Three proposed lower bounds for 9 electrons (6 up, 3 down) in a 3D trap

In the 3D continuum and in oscillator units, 9 electrons (6 up, 3 down) have H = Σ (pᵢ² + rᵢ²)/2 + Σ 0.3/rᵢⱼ, with 36 pairs. E is the lowest energy.
Test these claims.
(a) Add a neutralizing ball of radius 2.5. The field's energy is positive, so Σ 1/rᵢⱼ ≥ 0.9·9²/2.5 − Σ rᵢⱼ²/(2·2.5³), and E ≥ 3/2 + 21·√(1 − 2.7/2.5³) + 21.87/2.5.
(b) The ground state without repulsion, at 45/2, has a mean rᵢⱼ² of 21/4. By Jensen's inequality E ≥ 45/2 + 10.8/√(21/4).
(c) The oscillator shells give at least 45/2, and by convexity the classical potential energy is at least 16.2/2.7^(1/3), so E ≥ 45/2 + 16.2/2.7^(1/3).

Final and intermediate bounds are rounded outwards (lower ones down, upper ones up) unless marked otherwise, with their coefficients rounded in the safe direction. The gap comes from the printed bounds.

1. A determinant. Fill the unit oscillator's orbitals, labelled by Cartesian quanta: (0,0,0) (1,0,0) (0,1,0) (0,0,1) (1,0,1) (0,1,1) for spin up; (0,0,0) (1,0,0) (0,1,0) for spin down. The pair distribution follows from the form factors ⟨a|e^(ik·r)|b⟩, quoted without e^(−x/2), where x = k²/2. Each mode contributes the Laguerre polynomial Lₙ(y) on the diagonal, and the squared modulus (m!/n!)y^(n−m)[Lₘ^(n−m)(y)]² between m < n quanta, with y half the square of that component of k.
Averaged over directions, the square of the diagonal form factors' sum is 81 − 54x + 11.4x² − 0.8x³ + 8x⁴/315.
Exchange removes the sum of all squared moduli, 6 + 5x²/3 + 8x⁴/315 (spin up) and 3 + 8x²/15 (spin down).
Halving the rest, Σ⟨e^(ik·rᵢⱼ)⟩ = (36 − 27x + 4.6x² − 0.4x³)e^(−x). By Fourier transformation, xʲe^(−x) adds to ⟨rˢ⟩ the Gaussian's value times (−s/2)(1 − s/2)…(j − 1 − s/2).
In Σ⟨1/rᵢⱼ⟩ the powers of x count as 1, 1/2, 3/4, 15/8 times √(2/π), which gives (36 − 27/2 + 3.45 − 3/4)·√(2/π) ≤ 20.107.
No particle can lose a quantum, so the centre of mass is in its ground state, and the relative motion has the oscillator energy 9 + 12 = 21, half of it kinetic.

2. The upper bound. Stretching only the relative coordinates by t gives ⟨H⟩ ≤ 3/2 + 21/(2t²) + 21t²/2 + 6.0321/t. At t = 1.07, E ≤ 28.331.

3. A bound that holds. 1/r is convex in r², so 1/r ≥ 3/(2d) − r²/(2d³) for any d > 0, which leaves a solvable oscillator. The sum of rᵢⱼ² is the particle number times the sum of squared distances from the centre of mass, so only the relative modes soften, to a frequency Ω. Here Ω² = 1 − 2.7/d³ and the constant is 16.2/d. Filling shells, the relative modes give at least 21Ω. At and near the optimized d:
d = 2.2: Ω = √(1 − 2.7/2.2³) ≥ 0.8639 and E ≥ 3/2 + 21·0.8639 + 16.2/2.2 ≥ 27.005
d = 2.4: Ω = √(1 − 2.7/2.4³) ≥ 0.8970 and E ≥ 3/2 + 21·0.8970 + 16.2/2.4 = 27.087
d = 3: Ω = √(1 − 2.7/3³) ≥ 0.9486 and E ≥ 3/2 + 21·0.9486 + 16.2/3 ≥ 26.820

4. The claims.
(a) comes to 29.347 (rounded down), and is false: the trial state lies at least 1.016 below it. The field's energy includes each electron's own, which has to be made finite by smearing and then subtracted. With balls, that takes off at least 0.9·9^(4/3)/2.5.
(b) comes to about 27.214, which the bounds here don't decide. The argument fails. Jensen's inequality needs the mean rᵢⱼ² of the interacting state, which is free to expand.
(c) comes to 34.133 (rounded down), and is false: the trial state lies at least 5.802 below it. Both numbers use the whole trap.

Result: 27.087 ≤ E ≤ 28.331. The gap is 21.3% of the trial energy's rise above the free level, 28.331 − 45/2 = 5.831.